A spin-4 Bose gas with collision energies 6, 1, 8, 0, 9: bounds for all particle numbers

N bosons of spin f = 4 share one spatial mode, so each has 9 states. With n_F the number of pairs of total spin F = 0, 2, 4, 6, 8,
H = 6 n₀ + n₂ + 8 n₄ + 9 n₈.
Bound the ground-state energy E_N for every N, and the energy per pair e = lim 2E_N/N².

Bounds are rounded outwards (lower ones down, upper ones up). Gaps and percentages come from the printed numbers.

The energy per pair is linear in the fractions x_F of pairs with each F, and any condensate bounds it from above. In one Zeeman state the x_F are squared Clebsch–Gordan coefficients, and the energies are about 9 for |4⟩, 4.8 for |3⟩, 6.394 for |2⟩, 5.179 for |1⟩ and 5.532 for |0⟩. The lowest has x = (0, 0, 0, 7/15, 8/15). Among all superpositions of two Zeeman states, the following have the two lowest interior minima. The state √p |3⟩ + √(1 − p) |−2⟩ has (24/5) p² + (4572/715) (1 − p)² + (5537/2145) p(1 − p), which is at most 3.371 at p = 0.593. The state √p |3⟩ + √(1 − p) |−1⟩ has (24/5) p² + (202/39) (1 − p)² + (526/143) p(1 − p), which is at most 3.409 at p = 0.53. Varying all 9 amplitudes gives e ≤ 3.299, with x ≈ (0.001, 0.203, 0.102, 0.441, 0.253).

For k = 1, …, 8, the rank-k multipole's square, N + 2 Σ R_k(F) n_F with the 6j symbol R_k(F) = 9{4 4 F; 4 4 k}, isn't negative. So G_k = Σ R_k(F) x_F ≥ −1/(N − 1), which tends to 0. Minimizing over the x_F under such conditions bounds e from below. Start from e ≥ 0 at x₆ = 1, and each time impose the violated one that gains most. Only the closest runners-up are named, and bounds come from the unrounded minima.
1. G₃ = (−770 x₀ − 167 x₂ + 365 x₄ − 119 x₆ + 196 x₈)/770 is −0.155 there. Imposing G₃ ≥ 0 gives e ≥ 1.966, at x₄ = 119/484 and x₆ = 365/484. In its place, G₂ (which was −0.51) would give 0.472.
2. G₂ = (1540 x₀ + 883 x₂ − 230 x₄ − 791 x₆ + 784 x₈)/1540 is −0.424 there. Imposing G₂ ≥ 0 gives e ≥ 2.644, at x₂ ≈ 0.378, x₄ ≈ 0.283 and x₆ ≈ 0.339. In its place, G₁ (which was −0.085) would give 2.258.
3. G₁ = (−20 x₀ − 17 x₂ − 10 x₄ + x₆ + 16 x₈)/20 is −0.446 there. Imposing G₁ ≥ 0 gives e ≥ 3.281, at x₂ ≈ 0.202, x₄ ≈ 0.103, x₆ ≈ 0.444 and x₈ ≈ 0.251. In its place, G₆ (which was −0.021) would give 2.768.
All 8 now hold. As Σ x_F = 1,
6 x₀ + x₂ + 8 x₄ + 9 x₈ = 4223/1287 + (2408/195) G₃ + (329/117) G₂ + (3067/2145) G₁ + (1957/143) x₀,
so for every N, (4223/1287) N(N − 1) − (21352/1287) N ≤ 2E_N ≤ 3.299 N(N − 1).

Unrounded, the best condensate has G₁ ≈ 0, G₂ ≈ 0.0036, G₃ ≈ 0, G₄ ≈ 0.13, G₅ ≈ 0.25, G₆ ≈ 0.027, G₇ ≈ 0.11, G₈ ≈ 0.12. With its energy rounded up to 3.299, the excess of 0.018 over 3.281 comes from the certificate's terms (multiplier times value in the unrounded state), led by (329/117)·0.00363 for G₂ (57%) and (1957/143)·0.000516 for x₀ (39%). The other 4% is rounding.

Any q of the bosons have at least the q-particle ground energy, so that energy per pair also bounds e. It can be taken for the plain H, or after subtracting the best multiples of the G_k.
q | levels | e ≥, plain | e ≥, with G_k | gap | time
2 | 5 | 0.000 | 3.281 | 0.93% | <1 ms
3 | 13 | 0.925 | 3.281 | 0.93% | 80 ms
4 | 33 | 1.548 | 3.281 | 0.93% | 0.2 s
6 | 151 | 2.124 | 3.281 | 0.93% | 0.3 s
8 | 526 | 2.434 | 3.281 | 0.93% | 1 s
Gaps are shares of 236/45 − 3.299, the gain over the mean pair energy. So 3.281 ≤ e ≤ 3.299. With the energy capped at that upper bound, the linear program proves that the optimal condensate has x₀ ≤ 0.002 and a spin per boson, √(20 G₁), of at most 0.50.

At finite N, the bounds on E_N are:
N | ≥ (same certificate) | ≥ (linear program at this N) | ≤ (diagonalization) | ≤ (condensate)
6 | −0.6 | 5.0 | 31.9 | 49.5
8 | 25.5 | 25.6 | 68.2 | 92.4
9 | 43.4 | 43.4 | 88.4 | 118.8
12 | 117.0 | 117.0 | 180.1 | 217.8
16 | 261.0 | 261.0 | 345.0 | 395.9